Beyond T2 with three-electron density matrices: H₃SiCHS, (8e, 7o)

The model geometry is Cs, with these bond lengths in Å: C–S 1.62; Si–C 1.89; C–H1 1.10; Si–H2 1.48; Si–H3, Si–H4 1.49. Angles: S–C–Si 124°, H2–Si–C 110°, H3–Si–C 109°, H1–C–Si 117°. Dihedrals: H3–Si–C–S 121°, H2–Si–C–S 0°, H1–C–Si–H2 180°. H is the Coulomb Hamiltonian of 8 electrons in the 7 natural orbitals of a ¹A′ CASSCF/cc-pVDZ solution, with 16 inner orbitals (13 a′, 3 a″) kept full. This finite model is defined by its integrals in double precision, and its lower bounds say nothing about the continuum.

Orbitals (Cs labels; main atomic weights):
1 (a′): on S; S 3s 85%, C 2p 10%
2 (a′): σ(C–H1); H1 1s 41%, C 2p 36%
3 (a′): σ(C–S); S 3p 51%, C 2p 37%
4 (a″): π(C–S); S 3p 56%, C 2p 42%
5 (a″): π*(C–S); C 2p 55%, S 3p 43%
6 (a′): σ*(C–S); S 3p 41%, C 2p 23%, C 2s 21%
7 (a′): σ*(C–H1); H1 1s 52%, C 2p 32%

The determinant Φ with occupations |2222000⟩ lies at −726.6192 hartree. E is H's lowest singlet eigenvalue, in millihartree (mEh) from there, and −E will be called the correlation energy. How much of the gap that the two-electron conditions leave do the four three-electron conditions close, and which of them matter?

Energy bounds are rounded outwards (lower ones down, upper ones up). The gaps and percentages that follow come from the printed numbers, except the last sentence's shares, which are rounded to add up to 100%.

⟨H⟩ is linear in the one- and two-electron density matrices (the moments), so its minimum under conditions that every state obeys is a lower bound, here certified in interval arithmetic. The minimizing moments are called the optimum. With annihilators a, occupations n = a†a and their total N, ⟨B†B⟩ ≥ 0 for any linear combination B of monomials aa (D), a†a† (Q) or a†a (G). For aaa (T1) or a†aa (T2), the three-electron terms cancel in ⟨B†B + BB†⟩ ≥ 0. The moments are spin-invariant, and obey the sum rules ⟨X(N − 8)⟩ = ⟨XS_z⟩ = 0 for X = 1 or a†a.

Full CI (260 ¹A′ functions) gives a state Ψ with the leading weights |2222000⟩ 0.934, |2220200⟩ 0.034, |2211110⟩ 0.011, |2022002⟩ 0.0057, |2202020⟩ 0.0040, |2121101⟩ 0.0016. Ψ proves E ≤ −81.6770 and is numerically exact, so a lower bound's gap to that is its own slack. With two-electron moments alone:
conditions | E ≥ | gap | gap over −E | seconds
DQG | −88.26 | 6.583 | 8.1% | 0.2
DQG+T1 | −83.91 | 2.233 | 2.7% | 0.7
DQG+T1+T2 | −81.916 | 0.239 | 0.29% | 2.3

T1 and T2 each ask only that a sum of two squares be positive. With three-electron moments as further unknowns, each square can be held positive alone: ⟨B†B⟩ ≥ 0 for B of type aaa (D3) and a†a†a† (Q3), which add up to T1, and a†aa (E3) and a†a†a (F3), which add up to T2. The sum rules, now also with X = a†a†aa, tie the 56 electron triples to the 28 pairs. The unknowns grow from 365 to 3,903, and the new conditions are matrices of these sizes, by spatial symmetry.
operators | a′ | a″
D3, Q3, spin 1/2 | 60 | 52
D3, Q3, spin 3/2 | 15 | 20
E3, F3, spin 1/2 | 185 | 158
E3, F3, spin 3/2 | 75 | 72

Each line below adds some of them to DQG+T1+T2. An eigenvalue is the least value of a condition's mean square over B with coefficients of norm 1, and the last column has those below −10⁻⁵ of the conditions left out, at the optimum found. That optimum is uncertified. Its three-electron moments do not enter ⟨H⟩ and need not be unique, so one violated inequality can sometimes be mended at no cost, even where the whole condition cannot.
added | E ≥ | gap over −E | share of the DQG+T1+T2 gap closed | seconds | eigenvalues
D3 and Q3 | −81.915 | 0.29% | 0.4% | 55 | E3 −0.0020, F3 −0.0022
E3 | −81.7367 | 0.073% | 75% | 56 | Q3 −0.00026, F3 −0.00039
F3 | −81.6994 | 0.027% | 91% | 64 | D3 −0.00016, E3 −0.00025
E3 and F3 | −81.6832 | 0.0076% | 97% | 71 | –
all four | −81.6829 | 0.0072% | 98% | 69 | –

With D3 and Q3, the optimum violates F3, for example on orbitals 1 [on S], 5 [π*(C–S)] and 6 [σ*(C–S)]. Take B₁ = a†₅↑a†₆↑a₁↓, B₂ = a†₁↑a†₆↑a₅↓ and B₃ = a†₁↑a†₅↑a₆↓.
rounded mean of | Ψ | optimum
B₁†B₁ = n₁↓(1−n₅↑)(1−n₆↑) = n₁↓ − n₁↓n₅↑ − n₁↓n₆↑ + n₁↓n₅↑n₆↑ | 0.94457 | 0.94427
B₂†B₂ = (1−n₁↑)n₅↓(1−n₆↑) | 0.00093 | 0.00085
B₃†B₃ = (1−n₁↑)(1−n₅↑)n₆↓ | 0.00043 | 0.00032
B₁†B₂ = −(1−n₆↑)a†₁↑a†₁↓a₅↓a₅↑ | 0.02474 | 0.02486
B₁†B₃ = (1−n₅↑)a†₁↑a†₁↓a₆↓a₆↑ | −0.01924 | −0.01933
B₂†B₃ = −(1−n₁↑)a†₅↑a†₅↓a₆↓a₆↑ | −0.00047 | −0.00013
For B = B₁ − 13B₂ + 19B₃, the last column gives ⟨B†B⟩ = 0.94427 + 169×0.00085 + 361×0.00032 − 26×0.02486 − 38×0.01933 + 494×0.00013 = −0.11324, against 0.11479 in Ψ. T2 lets this pass, because the optimum's ⟨BB†⟩ is about 18, which makes up for it. Imposing this 3×3 block alone gains next to nothing.

With E3, the optimum violates F3, for example on orbitals 1 [on S], 2 [σ(C–H1)] and 4 [π(C–S)]. Take B₁ = a†₁↑a†₄↑a₂↓ and B₂ = a†₁↑a†₂↑a₄↓.
rounded mean of | Ψ | optimum
B₁†B₁ = (1−n₁↑)n₂↓(1−n₄↑) = n₂↓ − n₁↑n₂↓ − n₂↓n₄↑ + n₁↑n₂↓n₄↑ | 0.00008 | 0.00010
B₂†B₂ = (1−n₁↑)(1−n₂↑)n₄↓ | 0.00002 | 0.00001
B₁†B₂ = −(1−n₁↑)a†₂↑a†₂↓a₄↓a₄↑ | 0.00000 | −0.00011
In the last column the cross term's size exceeds the Cauchy–Schwarz limit √(0.00010×0.00001) = 0.00003. For B = B₁ + B₂, ⟨B†B⟩ = 0.00010 + 0.00001 − 2×0.00011 = −0.00011, against 0.00010 in Ψ. T2 lets this pass, because the optimum's ⟨BB†⟩ is about 0.043, which makes up for it. Imposing this 2×2 block alone gains next to nothing.

The optima can be compared with Ψ. In this selection, n with no arrow counts both spins, and S is an orbital's spin.
rounded mean of | Ψ | all four | DQG+T1+T2 | DQG
n₁ | 1.996 | 1.996 | 1.996 | 1.994
n₂ | 1.980 | 1.980 | 1.980 | 1.976
n₃ | 1.974 | 1.974 | 1.973 | 1.971
n₄ | 1.915 | 1.915 | 1.914 | 1.905
n₅ | 0.089 | 0.089 | 0.089 | 0.100
n₆ | 0.027 | 0.027 | 0.028 | 0.029
n₇ | 0.020 | 0.020 | 0.020 | 0.023
a†₅↑a†₅↓a₄↓a₄↑ | −0.181 | −0.181 | −0.181 | −0.191
a†₇↑a†₇↓a₂↓a₂↑ | −0.078 | −0.078 | −0.078 | −0.083
a†₆↑a†₆↓a₃↓a₃↑ | −0.066 | −0.066 | −0.067 | −0.070
S₄·S₅ | −0.009 | −0.009 | −0.008 | −0.007

So −81.6829 ≤ E ≤ −81.6770. The three-electron conditions divide the gap by about 0.239/0.0059 = 41, for 30 times the run time. What is left is the sum of the certificate's squares in Ψ. In the one found, before rounding, F3 holds 52%, E3 holds 44% and Q3 holds 4%.